A sum of squares for the XY model on a graph of five sites and five bonds

Each site has a spin ½ with Pauli matrices X, Y, Z, and a string is a product of these. Enclose the lowest eigenvalue E₀ of
  (a) H = 2X₁X₂ + 2X₁X₃ + X₂X₄ + X₃X₄ + X₄X₅ + Y₁Y₂ + Y₁Y₃ + 2Y₂Y₄ + 2Y₃Y₄ + Y₄Y₅
  (b) H = −X₁X₂ − X₁X₃ + X₂X₄ + X₃X₄ − X₄X₅ + 3Y₁Y₂ + 3Y₁Y₃ + Y₂Y₄ + Y₃Y₄ + Y₄Y₅

Bounds are rounded outwards (lower ones down, upper ones up). Unless stated otherwise, percentages come from the rounded numbers as printed.

(a) Giving each term its own lowest eigenvalue, E₀ ≥ −14. The aim is to write the energy as a constant plus squares A†A, whose means cannot be negative. H is unchanged by the site permutation (2 3). Average the ground state over the group that this generates, and write ≃ between operators that then have equal means. Then H ≃ 4X₁X₂ + 2X₂X₄ + X₄X₅ + 2Y₁Y₂ + 4Y₂Y₄ + Y₄Y₅. In A†A, two strings with real coefficients leave a cross term only if they commute, and a relative factor i reverses that. Take
  A₁ = 2 + 2X₂X₄ + Y₄Y₅ + iX₂Y₃Z₄
    A₁†A₁ = 10 + 8X₂X₄ + 4Y₄Y₅ + 4Y₃Y₄ − 2X₂Y₃X₄Y₅ ≃ 10 + 8X₂X₄ + 4Y₄Y₅ + 4Y₂Y₄ − 2Y₂X₃X₄Y₅
  A₂ = 2Y₃Y₄ − iY₃Z₄X₅ − Z₁Z₂ + Y₂Y₃
    A₂†A₂ = 7 + 4X₄X₅ − 4Z₁Z₂Y₃Y₄ + 4Y₂Y₄ ≃ 7 + 4X₄X₅ − 4Z₁Y₂Z₃Y₄ + 4Y₂Y₄
  A₃ = 4 + 4X₁X₂ + 2Y₂Y₄ + 2iZ₁X₂Y₃ − iX₃Z₄Y₅
    A₃†A₃ = 41 + 32X₁X₂ + 16Y₂Y₄ + 16Y₁Y₃ + 8Z₁Z₂Y₃Y₄ + 4Y₂X₃X₄Y₅ ≃ 41 + 32X₁X₂ + 16Y₂Y₄ + 16Y₁Y₂ + 8Z₁Y₂Z₃Y₄ + 4Y₂X₃X₄Y₅
Let W = 2A₁†A₁ + 2A₂†A₂ + A₃†A₃, and compare it with the energy term by term:
operator | coefficient in W | in 8H
X₁X₂ | 32 | 32
X₂X₄ | 2·8 = 16 | 16
X₄X₅ | 2·4 = 8 | 8
Y₁Y₂ | 16 | 16
Y₂Y₄ | 2·4 + 2·4 + 16 = 32 | 32
Y₄Y₅ | 2·4 = 8 | 8
Y₂X₃X₄Y₅ | 2·(−2) + 4 = 0 | 0
Z₁Y₂Z₃Y₄ | 2·(−4) + 8 = 0 | 0
1 | 2·10 + 2·7 + 41 = 75 | 0
So 8H ≃ W − 75. As ⟨W⟩ ≥ 0, E₀ ≥ −75/8 = −9.375.

For an upper bound, start from the uniform mixture with X₁X₂ = Y₁Y₂ = Y₃Y₄ = Y₄Y₅ = −1. With c = cos θ and s = sin θ, U = exp(iθG/2) has U†PU = cP + i·sPG if P anticommutes with G. Apply U in turn for
  G = X₁Z₂Y₄, c₁ = 3/5, s₁ = −4/5
  G = X₁Z₃Y₄, c₂ = 4/5, s₂ = 3/5
  G = X₂Z₄Y₅, c₃ = 12/13, s₃ = 5/13
  G = X₃Z₄Y₅, c₄ = 24/25, s₄ = 7/25
Only products of the fixed strings have nonzero means in the starting state, so ⟨X₁X₂⟩ = −c₁ = −3/5, ⟨X₁X₃⟩ = −s₂ = −3/5, ⟨X₂X₄⟩ = −s₃c₄ − c₁s₂c₃s₄ = −3756/8125, ⟨X₃X₄⟩ = −c₁s₂s₃c₄ − c₃s₄ = −636/1625, ⟨X₄X₅⟩ = 0, ⟨Y₁Y₂⟩ = ⟨Y₃Y₄⟩ = −c₂c₃ = −48/65, ⟨Y₁Y₃⟩ = ⟨Y₂Y₄⟩ = s₁c₄ = −96/125, ⟨Y₄Y₅⟩ = −c₃c₄ + c₁s₂s₃s₄ = −1377/1625. This gives ⟨H⟩ = 2·(−3/5) + 2·(−3/5) − 3756/8125 − 636/1625 − 48/65 − 96/125 + 2·(−96/125) + 2·(−48/65) − 1377/1625 ≤ −8.6204.

Hence −9.375 ≤ E₀ ≤ −8.6204, a gap of 8.8% of the trial energy's depth below the spectrum's mean (at 0). Numerically (uncertified) E₀ ≈ −9.1012, so the upper bound has 64% of the slack. Of the unrounded lower bound's slack in the ground state, in shares rounded to add up, the squares in turn hold 25%, 25%, 50%.

(b) Term by term, E₀ ≥ −14. Average as before. Then H ≃ −2X₁X₂ + 2X₂X₄ − X₄X₅ + 6Y₁Y₂ + 2Y₂Y₄ + Y₄Y₅. Take
  A₁ = 2Y₂Y₄ + iY₂Z₄X₅ + 2Y₂Y₃
    A₁†A₁ = 9 − 4X₄X₅ + 8Y₃Y₄ ≃ 9 − 4X₄X₅ + 8Y₂Y₄
  A₂ = 3 + 4X₃X₄ + 2Y₄Y₅ + 3iY₁Z₃X₄
    A₂†A₂ = 38 + 24X₃X₄ + 12Y₄Y₅ + 24Y₁Y₃ + 12Y₁Z₃Z₄Y₅ ≃ 38 + 24X₂X₄ + 12Y₄Y₅ + 24Y₁Y₂ + 12Y₁Z₂Z₄Y₅
  A₃ = 8 + 9Y₁Y₃ + 4iZ₁X₂Y₃ − 2iX₃Z₄Y₅
    A₃†A₃ = 165 + 144Y₁Y₃ − 72X₁X₂ − 36Y₁Z₃Z₄Y₅ ≃ 165 + 144Y₁Y₂ − 72X₁X₂ − 36Y₁Z₂Z₄Y₅
Let W = 9A₁†A₁ + 3A₂†A₂ + A₃†A₃:
operator | in W | in 36H
X₁X₂ | −72 | −72
X₂X₄ | 3·24 = 72 | 72
X₄X₅ | 9·(−4) = −36 | −36
Y₁Y₂ | 3·24 + 144 = 216 | 216
Y₂Y₄ | 9·8 = 72 | 72
Y₄Y₅ | 3·12 = 36 | 36
Y₁Z₂Z₄Y₅ | 3·12 − 36 = 0 | 0
1 | 9·9 + 3·38 + 165 = 360 | 0
So 36H ≃ W − 360. Thus E₀ ≥ −10.

For an upper bound, start from the uniform mixture with Y₁Y₂ = Y₁Y₃ = Y₂Y₄ = Y₄Y₅ = −1. Apply U in turn for
  G = Y₂Z₄X₅, c₁ = 15/17, s₁ = −8/17
  G = Z₁X₂Y₃, c₂ = 24/25, s₂ = −7/25
  G = Z₁Y₂X₃, c₃ = 24/25, s₃ = −7/25
  G = X₃Z₄Y₅, c₄ = 40/41, s₄ = 9/41
Then ⟨X₁X₂⟩ = −s₂ = 7/25, ⟨X₁X₃⟩ = −s₃ = 7/25, ⟨X₂X₄⟩ = −s₂s₃s₄ = −441/25625, ⟨X₃X₄⟩ = −s₄ = −9/41, ⟨X₄X₅⟩ = −s₁ = 8/17, ⟨Y₁Y₂⟩ = −c₃ = −24/25, ⟨Y₁Y₃⟩ = −c₂c₄ = −192/205, ⟨Y₂Y₄⟩ = −c₁c₂c₄ = −576/697, ⟨Y₃Y₄⟩ = −c₁c₃ = −72/85, ⟨Y₄Y₅⟩ = −c₄ = −40/41. This gives ⟨H⟩ = −7/25 − 7/25 − 441/25625 − 9/41 − 8/17 + 3·(−24/25) + 3·(−192/205) − 576/697 − 72/85 − 40/41 ≤ −9.6061.

Hence −10 ≤ E₀ ≤ −9.6061, a gap of 4.1% of the trial energy's depth below the spectrum's mean (at 0). Numerically E₀ ≈ −9.7997, so the lower bound has 51% of the slack. The squares hold 68%, 12%, 20%.